Temple's inequality by Wick ordering in two dimensions

(a) A particle in two dimensions has H = −∇² + V with V = x²y²/10 + y⁴/4 + 4x² − xy/10 + 4y² (ħ²/2m = 1). E₀ is its lowest energy. Enclose E₀ from the mean and variance of H in a Gaussian.
(b) As in (a), with V = x²y²/4 + y⁴/4 + 4x² − xy/10 + 4y².
(c) As in (a), with V = 2x²y² + y⁴/4 + 4x² − xy/10 + 4y².

Bounds are rounded outwards (lower ones down, upper ones up), and energy variances are rounded up. Gaps and percentages come from the rounded numbers as printed.

(a) The ground state is unchanged by every reversal of coordinates that keeps V; let E₁ be the next such level. With V₀ = 4x² + 4y²,
  V − V₀ = y⁴/4 + (1/10)(xy − 1/2)² − 1/40
V₀'s first such excited state is the one that grows as x² times its Gaussian, at 2 + 2 + 4 + 4 = 12, so E₁ ≥ 12 − 1/40 > 119/10 = ρ. If E₁ ≥ ρ, then (H − E₀)(H − ρ) ≥ 0, so a state of mean energy η < ρ and variance σ² gives Temple's bounds η − σ²/(ρ − η) ≤ E₀ ≤ η.

If a Gaussian φ² gives x the variance α, the Wick powers :x²: = x² − α, :x³: = x³ − 3αx and :x⁴: = x⁴ − 6αx² + 3α² are orthogonal, with ⟨(:xⁿ:)²⟩ = n!αⁿ. Mixed powers are their products. In them, the constant term of Hφ/φ is η and the rest gives σ².

Take φ = e^(−x² − y²), with variances (1/4, 1/4). Then
  Hφ/φ = x²y²/10 + y⁴/4 − xy/10 + 4
    = (1/10):x²y²: + (1/4):y⁴: + (1/40):x²: − (1/10):xy: + (2/5):y²: + 1297/320
  σ² = (1/10)²(1/64) + (1/4)²(3/32) + (1/40)²(1/8) + (1/10)²(1/16) + (2/5)²(1/8) ≤ 0.0268
with 75% of that from :y²:. So η = 1297/320 and E₀ ≥ 1297/320 − 0.0268/(119/10 − 1297/320) > 4.04970.

Take φ = e^(−x² − 21y²/20), with variances (1/4, 5/21). Then
  Hφ/φ = x²y²/10 + y⁴/4 − xy/10 − 41y²/100 + 41/10
    = (1/10):x²y²: + (1/4):y⁴: + (1/42):x²: − (1/10):xy: − (39/1400):y²: + 23819/5880
  σ² = (1/10)²(25/1764) + (1/4)²(5000/64827) + (1/42)²(1/8) + (1/10)²(5/84) + (39/1400)²(50/441) ≤ 0.00572
with 84% of that from :y⁴:. So η = 23819/5880 and E₀ ≥ 23819/5880 − 0.00572/(119/10 − 23819/5880) > 4.05012.

So 4.05012 ≤ E₀ ≤ 4.05086, a gap of 0.018% of the zero-point energy. Numerically (uncertified) E₀ ≈ 4.050476. On the same scale the lower bounds 4.04970 and 4.05012 miss it by 0.019% and under 0.01%, and the upper bounds 4.05313 and 4.05086 by 0.066% and under 0.01%.

(b) With V₀ = 4x² + 4y²,
  V − V₀ = y⁴/4 + (1/4)(xy − 1/5)² − 1/100
V₀'s first such excited state is the one that grows as x² times its Gaussian, at 2 + 2 + 4 + 4 = 12, so E₁ ≥ 12 − 1/100 > 119/10 = ρ.

Take φ = e^(−x² − y²), with variances (1/4, 1/4). Then
  Hφ/φ = x²y²/4 + y⁴/4 − xy/10 + 4
    = (1/4):x²y²: + (1/4):y⁴: + (1/16):x²: − (1/10):xy: + (7/16):y²: + 65/16
  σ² = (1/4)²(1/64) + (1/4)²(3/32) + (1/16)²(1/8) + (1/10)²(1/16) + (7/16)²(1/8) ≤ 0.0319
with 75% of that from :y²:. So η = 65/16 and E₀ ≥ 65/16 − 0.0319/(119/10 − 65/16) > 4.05842.

Take φ = e^(−x² − 21y²/20), with variances (1/4, 5/21). Then
  Hφ/φ = x²y²/4 + y⁴/4 − xy/10 − 41y²/100 + 41/10
    = (1/4):x²y²: + (1/4):y⁴: + (5/84):x²: − (1/10):xy: + (27/2800):y²: + 47743/11760
  σ² = (1/4)²(25/1764) + (1/4)²(5000/64827) + (5/84)²(1/8) + (1/10)²(5/84) + (27/2800)²(50/441) ≤ 0.00676
with 71% of that from :y⁴:. So η = 47743/11760 and E₀ ≥ 47743/11760 − 0.00676/(119/10 − 47743/11760) > 4.05891.

So 4.05891 ≤ E₀ ≤ 4.05978, a gap of 0.021% of the zero-point energy. Numerically (uncertified) E₀ ≈ 4.059332. On the same scale the lower bounds 4.05842 and 4.05891 miss it by 0.022% and 0.010%, and the upper bounds 4.06250 and 4.05978 by 0.078% and 0.011%.

(c) With V₀ = 4x² + 4y²,
  V − V₀ = y⁴/4 + 2(xy − 1/40)² − 1/800
V₀'s first such excited state is the one that grows as x² times its Gaussian, at 2 + 2 + 4 + 4 = 12, so E₁ ≥ 12 − 1/800 > 119/10 = ρ.

Take φ = e^(−x² − y²), with variances (1/4, 1/4). Then
  Hφ/φ = 2x²y² + y⁴/4 − xy/10 + 4
    = 2:x²y²: + (1/4):y⁴: + (1/2):x²: − (1/10):xy: + (7/8):y²: + 267/64
  σ² = 2²(1/64) + (1/4)²(3/32) + (1/2)²(1/8) + (1/10)²(1/16) + (7/8)²(1/8) ≤ 0.196
with 49% of that from :y²:. So η = 267/64 and E₀ ≥ 267/64 − 0.196/(119/10 − 267/64) > 4.1465.

Take φ = e^(−25x²/24 − 9y²/8), with variances (6/25, 2/9). Then
  Hφ/φ = 2x²y² + y⁴/4 − 49x²/144 − xy/10 − 17y²/16 + 13/3
    = 2:x²y²: + (1/4):y⁴: + (5/48):x²: − (1/10):xy: − (299/1200):y²: + 1123/270
  σ² = 2²(64/5625) + (1/4)²(128/2187) + (5/48)²(72/625) + (1/10)²(4/75) + (299/1200)²(8/81) ≤ 0.0571
with 80% of that from :x²y²:. So η = 1123/270 and E₀ ≥ 1123/270 − 0.0571/(119/10 − 1123/270) > 4.1518.

So 4.1518 ≤ E₀ ≤ 4.1593, a gap of 0.18% of the zero-point energy. Numerically (uncertified) E₀ ≈ 4.15568. On the same scale the lower bounds 4.1465 and 4.1518 miss it by 0.22% and 0.093%, and the upper bounds 4.1719 and 4.1593 by 0.39% and 0.087%.